Delsarte–Yudin and Cohn–Woo three-point bounds for 30 particles on the sphere S³ with the softened repulsion 1/(r² + 0.3)^(3/2)

N = 30 classical particles lie on the unit sphere in ℝ⁴, and r is the chord between two. The energy E sums 1/(r² + 0.3)^(3/2) over all 435 pairs, and E₀ is its minimum.

Bounds are rounded outwards (lower ones down, upper ones up). The percentages that pairs and triples leave or close come from the printed bounds.

With t = x·y = 1 − r²/2, a pair has f(t) = 1/(2.3 − 2t)^(3/2). The zonal polynomials of S³ are P₁ = t, P₂ = (4t² − 1)/3, P₃ = 2t³ − t, P₄ = (16t⁴ − 12t² + 1)/5, P₅ = (16t⁵ − 16t³ + 3t)/3, P₆ = (64t⁶ − 80t⁴ + 24t² − 1)/7, … By the addition theorem, each structure factor S_k = 1 + (1/15) Σ_pairs P_k(t) is a sum of squares. For h = Σ c_k P_k,
E = 450 c₀ − 15 h(1) + Σ_pairs (f − h) + 15 Σ_(k≥1) c_k S_k,
so E₀ ≥ 450 c₀ − 15 h(1) if h ≤ f and c₁, c₂, … ≥ 0.

Where should h touch f? The uniform moments are ⟨t^j⟩ = 0, 1/4, 0, 1/8, 0, 5/64, … If S₁ to S_m vanished, a particle's 29 partners would have Σ t^j = 30⟨t^j⟩ − 1 = −1, 13/2, −1, 11/4, −1, 43/32, … up to j = m. Rule m, the Gauss or Radau quadrature for these sums, puts w partners at each root t of a polynomial. As f's derivatives are nonnegative, its Hermite interpolant there is an h ≤ f. Each has c_k ≥ 0, and proves E₀ ≥ 15 Σ w f. The last column is the rule's own 1 + Σ w P_(m+1)(t), which no real configuration can make negative. All entries are calculated from the unrounded t and w.
m | polynomial | t (w) | f(t) | lower bound | S_(m+1)
1 | 29t + 1 | −1/29 (29) | 0.2743 | 119.3 | −8.6
2 | (t + 1)(56t − 11) | −1 (5.6), 0.196 (23.4) | 0.1121, 0.3797 | 142.7 | −8.8
3 | 50t² + 6t − 11 | −0.533 (13.72), 0.413 (15.28) | 0.1620, 0.5586 | 161.38 | −3.8
4 | (t + 1)(66t² − 10t − 11) | −1 (1.85), −0.339 (15.04), 0.491 (12.12) | 0.1121, 0.1945, 0.6608 | 167.09 | −3.0
5 | 16t³ + 6t² − 6t − 1 | −0.760 (5.71), −0.153 (13.3), 0.538 (9.99) | 0.1339, 0.2378, 0.7384 | 169.535 | 0
The rule for m = 6 is the same. Rule 5 has S₇ = 4.7, S₈ = 1.9, S₉ = −1.6, S₁₀ = 0.86, S₁₁ = 0.99. Imposing S_k ≥ 0 up to k = 20 gives 169.753.

For an explicit h of degree 5, round the nodes to −0.75, −0.75, −0.15, −0.15, 0.55, 0.55 (doubled where h is tangent). Calculated unrounded and shown to 6 decimals, f's divided differences are
order 0: 0.134997, 0.134997, 0.238528, 0.238528, 0.760726, 0.760726
order 1: 0.106577, 0.172552, 0.275225, 0.745996, 1.901814
order 2: 0.109959, 0.171122, 0.67253, 1.651169
order 3: 0.101938, 0.385699, 1.398055
order 4: 0.218278, 0.778735
order 5: 0.431121
h = 0.134997 + 0.106577(t + 0.75) + 0.109959(t + 0.75)² + 0.101938(t + 0.75)²(t + 0.15) + 0.218278(t + 0.75)²(t + 0.15)² + 0.431121(t + 0.75)²(t + 0.15)²(t − 0.55)
= 0.285144 + 0.353433t + 0.34596t² + 0.514238t³ + 0.757179t⁴ + 0.431121t⁵
= 0.466282 + 0.745277 P₁ + 0.685384 P₂ + 0.47268 P₃ + 0.236618 P₄ + 0.080835 P₅.
Here f − h = (t + 0.75)²(t + 0.15)²(t − 0.55)² f⁽⁶⁾(ξ)/720 ≥ 0, h(1) = 2.687076 and E₀ ≥ 169.52.

Could real particles follow rule 5? Call its shells A, B, C. The polynomials ℓ_a = Σ ℓ_ak P_k that are 1 on shell a and 0 on the others are 0.2128 − 0.4885 P₁ + 0.9513 P₂, 0.3789 − 0.5295 P₁ − 1.7876 P₂, 0.4083 + 1.0181 P₁ + 0.8363 P₂. Sums of their products would be uniform averages, so a pair in shell c, at t, would carry 30 Σ ℓ_ak ℓ_bk P_k(t)/n_k − ℓ_a(1)δ_bc − ℓ_b(1)δ_ac triangles with the other sides a and b, where n_k = 1, 4, 9 counts harmonics. The table uses the unrounded t and ℓ, and takes each triangle on one of its sides.
ab on c | Gram determinant | count
AA on A | −1.612 | −0.035
AB on A | −0.356 | 0.404
AC on A | 0.177 | 4.339
BB on A | 0.34 | 7.364
BC on A | 0.234 | 5.536
CC on A | −0.597 | 0.112
BB on B | 0.923 | 4.642
BC on B | 0.689 | 4.502
CC on B | 0.309 | 3.109
CC on C | 0.443 | 4.781
The count is negative for AA on A. The count is positive, although a negative determinant forbids the triangle, for AB on A and CC on A.

For three distinct particles x, y, z let u = x·y, v = x·z, p = y·z − uv and q = (1 − u²)(1 − v²). The zonal polynomials of the azimuths about x become Q₀ = 1, Q₁ = p, Q₂ = (3p² − q)/2, Q₃ = (5p³ − 3pq)/2, Q₄ = (35p⁴ − 30p²q + 3q²)/8, Q₅ = (63p⁵ − 70p³q + 15pq²)/8, … Averaged over triples, M_k[i, j] = 28⟨u^i v^j Q_k⟩ + ⟨u^(i+j) (1 − u²)^k⟩ is positive semidefinite, by the same addition theorem, and the Gram determinant requires q ≥ p². A semidefinite program adds this up to total degree D, and interval arithmetic verifies its bound.
D | moments | nearest shells t (w) with w > 0.06, uncertified | lower bound | seconds
10 | 66 | −0.79 (4.5), −0.4 (4.6), −0.28 (0.4), −0.07 (9.8), 0.55 (9.6) | no gain | 0.8
12 | 101 | …, −0.43 (3.3), −0.26 (3), −0.05 (8.6), 0.54 (9.5), 0.63 (0.1) | 169.777 | 0.7
14 | 146 | …, −0.26 (6.7), −0.02 (6.6), 0.3 (0.4), 0.55 (9.1), 0.63 (0.2) | 169.849 | 2.4
16 | 203 | …, −0.39 (4.4), −0.13 (8.2), 0.11 (2.4), 0.41 (0.6), 0.55 (8.8) | 169.918 | 11

The best of 1000 numerical descents has, numerically, 16 kinds of site, with t from −0.881 to 0.634. Its verified energy gives 169.918 ≤ E₀ ≤ 170.309. Random positions average 224.71, so the correlation energy (the amount that the upper bound saves) is 54.40. Pairs alone leave 1.0% of the correlation energy. Triples close 0% of that at D = 10, 4.3% at D = 12, 17.3% at D = 14 and 29.7% at D = 16, leaving 0.72%.

At D = 16 the gain over pairs (uncertified) falls to 19% without M₁, 52% without M₂, 46% without M₃, 78% without M₄ and 62% without M₅. It stays above 95% without any one of q ≥ p² and M₀. These tests don't cover the other constraints. S₁ to S₉ are 0, 0, 0, 0.0045, 0.00027, 0.61, 3.7, 1.3, 0.18 in the relaxed optimum (where 0 means under 10⁻⁴) and 4.7×10⁻⁷, 0.00042, 0.0020, 0.0069, 0.053, 0.84, 3.3, 1.1, 0.30 in the trial. On the trial, the certificate's slack comes from penalized triangles (33%), M₄ (19%), M₅ (16%), M₃ (10%), M₂ (9%), M₁ (6%) and smaller terms (7%). No pair's slack can exceed the gap, so interval bounds on it show that a ground state has every r ≥ 0.17.